Sturmian bounds for Li₄He₂H¹⁶⁺ as a piece of the face-centred cubic lattice

Nuclei 1–7, of charges 3, 2, 1, 3, 3, 3, 2, are fixed at (0,0,1), (0,1,0), (0,1,2), (0,2,1), (1,0,2), (1,2,2) and (2,1,2), in units of 0.5/√2. An electron in ℝ³, at distances r₁, …, r₇ from them, has H = −½Δ − 3/r₁ − 2/r₂ − 1/r₃ − 3/r₄ − 3/r₅ − 3/r₆ − 2/r₇ in atomic units. We enclose its ground energy E.

Bounds are rounded outwards (lower ones down, upper ones up), and the ratios Mv/v up for E's lower bound and down for its upper one. Gaps and percentages of −E come from the printed bounds.

The point group C₂v makes the sites within {1,4,5,6} and {2,7} equivalent. The table gives the distances Rᵢⱼ, the potential of the other charges Zⱼ, and ⟨H⟩ (rounded up) in each nucleus's own 1s orbital. Distances, overlaps and matrices are shown rounded, but used unrounded.
site | to 1 | to 2 | to 3 | to 4 | to 5 | to 6 | to 7 | Σ Zⱼ/Rᵢⱼ | 1s energy
1 | 0 | 0.5 | 0.5 | 0.707 | 0.5 | 0.866 | 0.866 | 22.0 | −24.7
2 | 0.5 | 0 | 0.707 | 0.5 | 0.866 | 0.866 | 1 | 22.3 | −20.1
3 | 0.5 | 0.707 | 0 | 0.5 | 0.5 | 0.5 | 0.707 | 29.7 | −14.5
Site 1 gives E ≤ −24.7, and merging all 17 units of charge gives E ≥ −144.5.

In the inner product of −½Δ + k²/2, k/rᵢ = Σₙ Pᵢₙ/n, where Pᵢₙ projects on the n² Sturmians of shell n about site i (hydrogen orbitals, all with exponent k). So H ≥ −k²/2 exactly when K = Σ ZᵢPᵢₙ/n is at most k (Birman–Schwinger). Past shell N, replacing 1/n by 1/(N+1) raises K and gives a lower bound on E, while replacing it by 0 gives an upper bound. As Σₙ Pᵢₙ = 1, either leaves a finite matrix.

For N = 1, K ≤ 8.5 + ½Σ ZᵢPᵢ₁, and that sum's nonzero eigenvalues are those of Mᵢⱼ = S(Rᵢⱼ)Zⱼ, with the overlap S(R) = (1+kR)e^(−kR). For a positive v, the top one lies between the least and greatest (Mv)ᵢ/vᵢ (Collatz–Wielandt). At k = 10.2, S(0.5) = 0.037, S(0.707) = 0.0061, S(0.866) = 0.0014 and the rest are under 0.0005. Here are M, with its columns summed over equivalent sites, and a v:
M | 1,4,5,6 | 2,7 | 3 | v | Mv/v
1 | 3.134 | 0.077 | 0.037 | 1 | 3.249
2 | 0.232 | 2.001 | 0.006 | 1 | 2.239
3 | 0.446 | 0.024 | 1 | 1 | 1.471
So K ≤ 8.5 + 3.249/2 ≤ 10.2, and E ≥ −52.02.
For the upper bound, K ≥ Σ ZᵢPᵢ₁. At k = 5, S(0.5) = 0.287, S(0.707) = 0.132, S(0.866) = 0.070 and S(1) = 0.040. Here are M, with its columns summed over equivalent sites, and a v:
M | 1,4,5,6 | 2,7 | 3 | v | Mv/v
1 | 4.469 | 0.715 | 0.287 | 3 | 5.137
2 | 2.145 | 2.081 | 0.132 | 2 | 5.430
3 | 3.448 | 0.529 | 1 | 2 | 6.700
So K reaches 5.137 ≥ 5, and E ≤ −12.5.

More shells, with k tuned, give these bounds in interval arithmetic. Only functions invariant under C₂v are needed, as the ground state is positive.
N | functions | tail 17/(N+1) | lower | upper | gap/(−E) | time
1 | 3 | 17/2 | −50.9 | −13.0 | 126% | 30 ms
2 | 12 | 17/3 | −33.8 | −20.9 | 43% | 20 ms
3 | 31 | 17/4 | −30.8 | −26.8 | 13% | 30 ms
4 | 63 | 17/5 | −30.29 | −29.29 | 3.3% | 40 ms
6 | 181 | 17/7 | −30.12 | −29.90 | 0.73% | 70 ms
8 | 394 | 17/9 | −30.073 | −29.982 | 0.30% | 0.2 s
12 | 1217 | 17/13 | −30.050 | −30.019 | 0.10% | 2.1 s
14 | 1883 | 17/15 | −30.047 | −30.026 | 0.070% | 5.0 s
From N = 8 to 14 the gap falls like N^−2.6. The upper bound passes site 1's −24.7 by N = 3. An uncertified Ritz calculation in 391 Gaussians gives −30.039.

A cut only misprices the weight beyond it. Here, uncertified, are the N = 14 trial state's weights ⟨Pᵢₙ⟩ in percent, the Gaussians' ⟨1/rᵢ⟩ = −∂E/∂Zᵢ, and the same derivative of the N = 2 lower bound.
site | n=1 | 2 | 3 | 4 | 5 | n>5 | ⟨1/rᵢ⟩ | at N=2
1 | 17.5 | 29.9 | 30.8 | 15.4 | 3.6 | 2.8 | 2.26 | 3.27
2 | 6.4 | 22.3 | 35.8 | 24.4 | 7.2 | 3.9 | 1.78 | 2.44
3 | 19.6 | 45.6 | 28.7 | 3.4 | 1.3 | 1.4 | 2.52 | 2.77
So ⟨−½Δ⟩ ≈ −30.04 + 12×2.26 + 4×1.78 + 2.52 ≈ 6.7. Cutting only some sites from 8 shells to 2 drops the lower bound from −30.08 to −31.98 for {1,4,5,6} (6.3% of −E), −30.88 for {2,7} (2.7%) and −30.12 for {3} (0.13%).

Taking one nucleus away, with the others fixed, releases its repulsion less the rise in E:
removed | N | new E | repulsion lost | net energy released
1 | 7 | [−24.60, −24.48] | [66.048, 66.049] | [60.48, 60.63]
2 | 9 | [−26.803, −26.742] | [44.684, 44.685] | [41.379, 41.462]
3 | 12 | [−27.635, −27.602] | [29.656, 29.657] | [27.211, 27.266]
Losing nucleus 1 provably releases most among these.